A one-dimensional cluster A₃B with contact forces

The real line holds three bosons A of mass 3 and one particle B of mass 1. H = Σpᵢ²/2mᵢ + Σgᵢⱼδ(xᵢ − xⱼ) over six pairs (ħ = 1), where g(AA) = −1 and g(AB) = −3. Is A₃B stable, and where is the bottom E of its spectrum?

Decimal bounds, including those on the margin of stability, are rounded outwards (lower ones down, upper ones up). Percentages come from the printed bounds.

A pair of reduced mass μ has the cusp exp(−κ|x|), with κ = −μg: κ(AA) = 1 × 3/2 = 3/2 and κ(AB) = 3 × 3/4 = 9/4. So A₂ is bound at −½ × 3/2 × 1 = −3/4 and AB is bound at −½ × 9/4 × 3 = −27/8.

Hall–Post: the internal kinetic energy is the sum of the pairs' relative ones with weights (mᵢ + mⱼ)/10, and each weight divides that pair's energy. That gives E ≥ −3 × (3/4)/(3/5) − 3 × (27/8)/(2/5) = −465/16 = −29.0625.

Barta: E is at least the least Hψ/ψ of any positive ψ. The product ψ of the six cusps cancels every δ, and decays in each gap at the rate a = Σκ of the pairs spanning it. With vᵢ = −∂ᵢ ln ψ/mᵢ, the two orderings up to reflection have
ordering | a | v | Hψ/ψ = −Σ½mv² | probability
AAAB | 21/4, 15/2, 27/4 | −7/4, −3/4, 1/4, 27/4 | −147/32 − 27/32 − 3/32 − 729/32 = −453/16 | 7/16
AABA | 21/4, 15/2, 21/4 | −7/4, −3/4, 9/4, 7/4 | −147/32 − 27/32 − 81/32 − 147/32 = −201/16 | 9/16
The least value, in AAAB, proves E ≥ −453/16 = −28.3125. The probabilities go as 1/Πa, and averaging gives E ≤ −1245/64 ≤ −19.4531.

The v need not be a gradient. Squaring ∂ᵢ + mᵢvᵢ proves E ≥ −max Σ½mv² whenever the separation speeds of two neighbours, before and after their exchange, add up to at least −2g: 2 for AA and 6 for AB. The optimum rounds to this, with v reversed and negated in mirror images.
ordering | v | Σ½mv²
AAAB | −1.63, −0.63, 0.37, 5.63 | 20.6345
AABA | −2.12, −1.12, 1.88, 2.62 | 20.687
In AAAB, for instance, AA has 2 × 1 = 2 and AB has 5.26 + 0.74 = 6 with AABA. Hence E ≥ −20.687.

For an upper bound, let the rate in a gap depend freely on the two groups that it separates: a = 6.1 for A–A₂B, 5.9 for B–A₃ and 8 for A₂–AB.
ordering | probability | v | Σ½mv² | contacts Σga
AAAB | 0.5083 | −61/30, −19/30, 0.7, 5.9 | 24.94 | −6.1 − 8 − 17.7 = −31.8
AABA | 0.4917 | −61/30, −19/30, 1.9, 61/30 | 14.81 | −6.1 − 24 − 18.3 = −48.4
The unrounded entries give E ≤ −20.0005, and sums of 3, 8 and 24 such functions, with identical particles told apart and then symmetrized, give −20.1203, −20.1765 and −20.1878 (1.3 s).

Against E ≤ −20.1878, relative gaps are 44% for Hall–Post, 40% for Barta and 2.3% for the unrounded v, whose bound is −20.6564 (8 ms). Uncertified, the optimum's multipliers (and the trial state) give probability 0.582 (0.528) to AAAB and 0.418 (0.472) to AABA, while ⟨δ⟩ is 3.14 (3.31) for AA and 3.54 (3.38) for AB.

The same bound on the fragments gives thresholds of at least −10.0834 for A + A₂B, −33/8 for A₂ + AB and −3 for B + A₃. So A₃B is stable, by at least 10.1044, or about 50% of |E|.